An image state above a dielectric film

A film of thickness d = 20 and permittivity 2 lies on a metal, so v = (1/12)/z + (2/9)Σ (−1/3)ⁿ⁻¹/(z + 20n) over n ≥ 1. In atomic units H = −½ d²/dz² + V on the continuum z > 0, with a hard wall at 0 and V = −v. Enclose E, the third level.

Bounds are rounded outwards (lower ones down, upper ones up), and coefficients so as to raise the parabola. Gaps and percentages come from the printed numbers.

Near 0, v ≈ (1/12)/z + 0.009589, and far out v ≈ 0.25/z − 2.5/z². Since V ≥ −0.25/z, the Coulomb level with two nodes, n = 3, gives E ≥ −0.25²/(2·3²) = −1/288. V is concave in z², so it lies below the parabola −0.002446 + 0.00000003976z² that touches at z = 140. Its frequency is ω = √0.00000007952, so E ≤ −0.002446 + 5.5ω ≤ −0.000895.

Some values, each from the unrounded v:
z | z·v | V | parabola
3 | 0.108 | −0.0360 | −0.00245
9 | 0.141 | −0.0157 | −0.00244
20 | 0.175 | −0.00873 | −0.00243
40 | 0.202 | −0.00505 | −0.00238
60 | 0.215 | −0.00359 | −0.00230
90 | 0.225 | −0.00250 | −0.00212
100 | 0.228 | −0.00228 | −0.00205
200 | 0.238 | −0.00119 | −8.56e-4
400 | 0.244 | −6.10e-4 | 0.00392

Temple's E ≥ ⟨H⟩ − variance/(ρ − ⟨H⟩) needs a floor ρ under all but three levels. Counting nodes in a staircase below V gives ρ = −0.001279.

Lehmann's and Ritz's bounds from z (1 + (α − 1/12)z)exp(−αz), with a geometric sequence of α chosen afresh in each row. The moments (uncertified) are Ritz's, and the variance is that of the mixture with the highest Temple bound. Gaps are relative to the binding at the best upper bound.
functions | first α | ratio | ⟨z⟩ | ⟨v⟩ | variance | lower | upper | gap/binding | seconds, given the α
3 | 0.055 | 1.2 | 83.5 | 0.00366 | 1.5e-8 | −0.001989 | −0.001966 | 0.012 | 0.03
4 | 0.05 | 1.3 | 88.2 | 0.00339 | 1.1e-9 | −0.0019708 | −0.0019694 | 7.1e-4 | 0.02
5 | 0.04 | 1.3 | 86.4 | 0.00345 | 1.1e-9 | −0.00197071 | −0.00197052 | 9.6e-5 | 0.03
7 | 0.03 | 1.2 | 86.5 | 0.00344 | 4.6e-12 | −0.0019706122 | −0.0019706058 | 3.2e-6 | 0.04
10 | 0.03 | 1.2 | 86.5 | 0.00344 | 1.3e-14 | −0.001970606971 | −0.001970606953 | 9.1e-9 | 0.05

So −0.001970606971 ≤ E ≤ −0.001970606953. Half of the variance comes from z < 16 with three functions, and from z < 180 with 10. Relative to the binding energy, the earlier lower bound falls short of the best upper one by 76% (Coulomb). The state is bound by about 53.6 meV, 4.6 nm above the wall on average.

Some low levels:
level | parabola | lower | upper
1 | −0.00597 | −0.0089562 | −0.0089561
2 | −0.001893 | −0.0035749 | −0.0035748
3 | −0.000895 | −0.0019707 | −0.0019706
4 | −0.000511 | −0.0012535 | −0.0012534
The first two levels' upper bounds give binding energies in the ratio 2.5, against 4 for 1/z.